A wire network of nine cells at flux 1/4 per square

· 1 2 · ·
3 4 5 6 7
8 9 9 · ·

Equal digits mark the unit squares of one cell, and thin wires follow the cells' outlines. With f = 1/4 flux quanta per square, bound the lowest eigenvalue λ of (−i d/ds − a)², where a is the vector potential along a wire and junctions are Kirchhoff. In a superconductor, λ sets the Little–Parks shift of Tc.

Bounds are rounded outwards (lower ones down, upper ones up). Percentages come from the printed bounds.

From the picture's lower left corner, the junctions are at A(2, 3), B(1, 2), C(2, 2), D(3, 2), E(4, 2), F(0, 1), G(1, 1), H(2, 1), I(3, 1), J(4, 1), K(1, 0). A ring of length P whose flux is δ from an integer costs at least (2πδ/P)². Share out each wire's kinetic energy among rings:

cells enclosed | wires | P | flux | level | share | share×level ≥
1 | AB AC BC | 4 | 1/4 | π²/64 | 1/5 | 0.030
2 | AC AD CD | 4 | 1/4 | π²/64 | 1/5 | 0.030
3 | BF BG FG | 4 | 1/4 | π²/64 | 1/10 | 0.015
6 | DE DI EJ IJ | 4 | 1/4 | π²/64 | 3/10 | 0.046
7 | EJ EJ′ | 4 | 1/4 | π²/64 | 1/2 | 0.077
8 | FG FK GK | 4 | 1/4 | π²/64 | 1/10 | 0.015
9 | GH GK HI IK | 6 | 1/2 | π²/36 | 1/2 | 0.137
1, 2 | AB AD BC CD | 6 | 1/2 | π²/36 | 3/10 | 0.082
1, 4 | AB AC BG CH GH | 6 | 1/2 | π²/36 | 1/10 | 0.027
2, 5 | AC AD CH DI HI | 6 | 1/2 | π²/36 | 1/5 | 0.054
3, 4 | BC BF CH FG GH | 6 | 1/2 | π²/36 | 2/5 | 0.109
3, 8 | BF BG FK GK | 6 | 1/2 | π²/36 | 2/5 | 0.109
5, 6 | CD CH DE EJ HI IJ | 6 | 1/2 | π²/36 | 1/10 | 0.027
6, 7 | DE DI EJ′ IJ | 6 | 1/2 | π²/36 | 3/10 | 0.082
1, 2, 4, 8, 9 | AB AD BG CD CH FG FK HI IK | 14 | 3/2 | π²/196 | 1/10 | 0.005
1, 3, 4, 8, 9 | AB AC BF CH FK HI IK | 12 | 3/2 | π²/144 | 1/10 | 0.006
1, 4, 5, 8, 9 | AB AC BG CD DI FG FK IK | 12 | 3/2 | π²/144 | 1/5 | 0.013
4, 5, 6, 8, 9 | BC BG CD DE EJ FG FK IJ IK | 12 | 3/2 | π²/144 | 1/10 | 0.006

No wire's shares may exceed 1 in all, and each wire collects share×level from every ring through it. The phase θ is for later.

wire | cells beside it | ℓ | θ = 2πf∫x dy | share used | cost per probability
AB | 1 | 2 | −π/2 | 1 | 0.030 + 0.082 + 0.027 + 0.005 + 0.006 + 0.013 = 0.163
AC | 1, 2 | 1 | −π | 1 | 0.030 + 0.030 + 0.027 + 0.054 + 0.006 + 0.013 = 0.160
AD | 2 | 2 | −3π/2 | 4/5 | 0.030 + 0.082 + 0.054 + 0.005 = 0.171
BC | 1, 4 | 1 | 0 | 1 | 0.030 + 0.082 + 0.109 + 0.006 = 0.227
BF | 3 | 2 | 0 | 1 | 0.015 + 0.109 + 0.109 + 0.006 = 0.239
BG | 3, 4 | 1 | −π/2 | 1 | 0.015 + 0.027 + 0.109 + 0.005 + 0.013 + 0.006 = 0.175
CD | 2, 5 | 1 | 0 | 1 | 0.030 + 0.082 + 0.027 + 0.005 + 0.013 + 0.006 = 0.163
CH | 4, 5 | 1 | −π | 1 | 0.027 + 0.054 + 0.109 + 0.027 + 0.005 + 0.006 = 0.228
DE | 6 | 1 | 0 | 4/5 | 0.046 + 0.027 + 0.082 + 0.006 = 0.161
DI | 5, 6 | 1 | −3π/2 | 1 | 0.046 + 0.054 + 0.082 + 0.013 = 0.195
EJ | 6, 7 | 1 | −2π | 1 | 0.046 + 0.077 + 0.027 + 0.006 = 0.156
EJ′ | 7 | 3 | −5π/2 | 4/5 | 0.077 + 0.082 = 0.159
FG | 3, 8 | 1 | 0 | 1 | 0.015 + 0.015 + 0.109 + 0.005 + 0.013 + 0.006 = 0.163
FK | 8 | 2 | 0 | 1 | 0.015 + 0.109 + 0.005 + 0.006 + 0.013 + 0.006 = 0.154
GH | 4, 9 | 1 | 0 | 1 | 0.137 + 0.027 + 0.109 = 0.273
GK | 8, 9 | 1 | −π/2 | 1 | 0.015 + 0.137 + 0.109 = 0.261
HI | 5, 9 | 1 | 0 | 1 | 0.137 + 0.054 + 0.027 + 0.005 + 0.006 = 0.229
IJ | 6 | 1 | 0 | 4/5 | 0.046 + 0.027 + 0.082 + 0.006 = 0.161
IK | 9 | 3 | −3π/2 | 1 | 0.137 + 0.005 + 0.006 + 0.013 + 0.006 = 0.167

The cheapest wire bounds the whole, so λ ≥ 0.154, set by FK. From above, London's trial state has constant modulus. If its phase winds (0, 0, 0, 0, 0, 0, 0, 0, 1) times around the cells, its loop currents 2πj obey Kirchhoff's equations, with lengths as resistances and winding − flux as the source:

4j₁ − j₂ − j₄ = −1/4
−j₁ + 4j₂ − j₅ = −1/4
4j₃ − j₄ − j₈ = −1/4
−j₁ − j₃ + 4j₄ − j₅ − j₉ = −1/4
−j₂ − j₄ + 4j₅ − j₆ − j₉ = −1/4
−j₅ + 4j₆ − j₇ = −1/4
−j₆ + 4j₇ = −1/4
−j₃ + 4j₈ − j₉ = −1/4
−j₄ − j₅ − j₈ + 6j₉ = 1 − 1/2

Thus j ≈ (−0.1395, −0.1395, −0.1274, −0.1684, −0.1686, −0.1283, −0.0946, −0.0914, 0.0119), and Σj×(right side) ≈ 0.2704. Times 4π², over the total length 27, this gives λ ≤ 0.3954. The windings (0, 0, 0, 0, 1, 0, 0, 0, 1) give the next-lowest value, 0.4224.

Solving on each wire gives an exact count. The levels below k² number Σ⌊kℓ/π⌋ plus the negative pivots of the Hermitian matrix with diagonal Σ cot kℓ and off-diagonals −Σexp(iθ)/sin kℓ.

Here every kℓ is below π, so only the pivots count.

k | pivots, A to K | count
0.5352 | 2.78, 4.00, 4.24, 4.19, 2.42, 2.35, 3.62, 3.24, 2.82, 0.394, 0.0015 | 0
0.5353 | 2.78, 4.00, 4.24, 4.19, 2.42, 2.35, 3.62, 3.23, 2.82, 0.393, −0.0014 | 1

The count gives 0.28643 ≤ λ ≤ 0.28655. The rings reach 54% of that upper bound, and London's exceeds it by 38%.

The three methods at this and other fields:

flux f | rings' bound, best shares | λ | London's bound | windings
1/12 | 0.0424 | 0.0708 to 0.0709 | 0.0736 | (0, 0, 0, 0, 0, 0, 0, 0, 0)
1/6 | 0.102 | 0.177 to 0.178 | 0.218 | (0, 0, 0, 0, 0, 0, 0, 0, 1)
1/4 | 0.165 | 0.28643 to 0.28655 | 0.396 | (0, 0, 0, 0, 0, 0, 0, 0, 1)
1/3 | 0.0978 | 0.327 to 0.328 | 0.499 | (0, 0, 0, 0, 1, 0, 0, 0, 1)
5/12 | 0.0937 | 0.334 to 0.335 | 0.540 | (0, 1, 0, 1, 0, 1, 0, 0, 1)
1/2 | 0.154 | 0.320 to 0.321 | 0.500 | (0, 1, 0, 1, 0, 1, 0, 1, 1)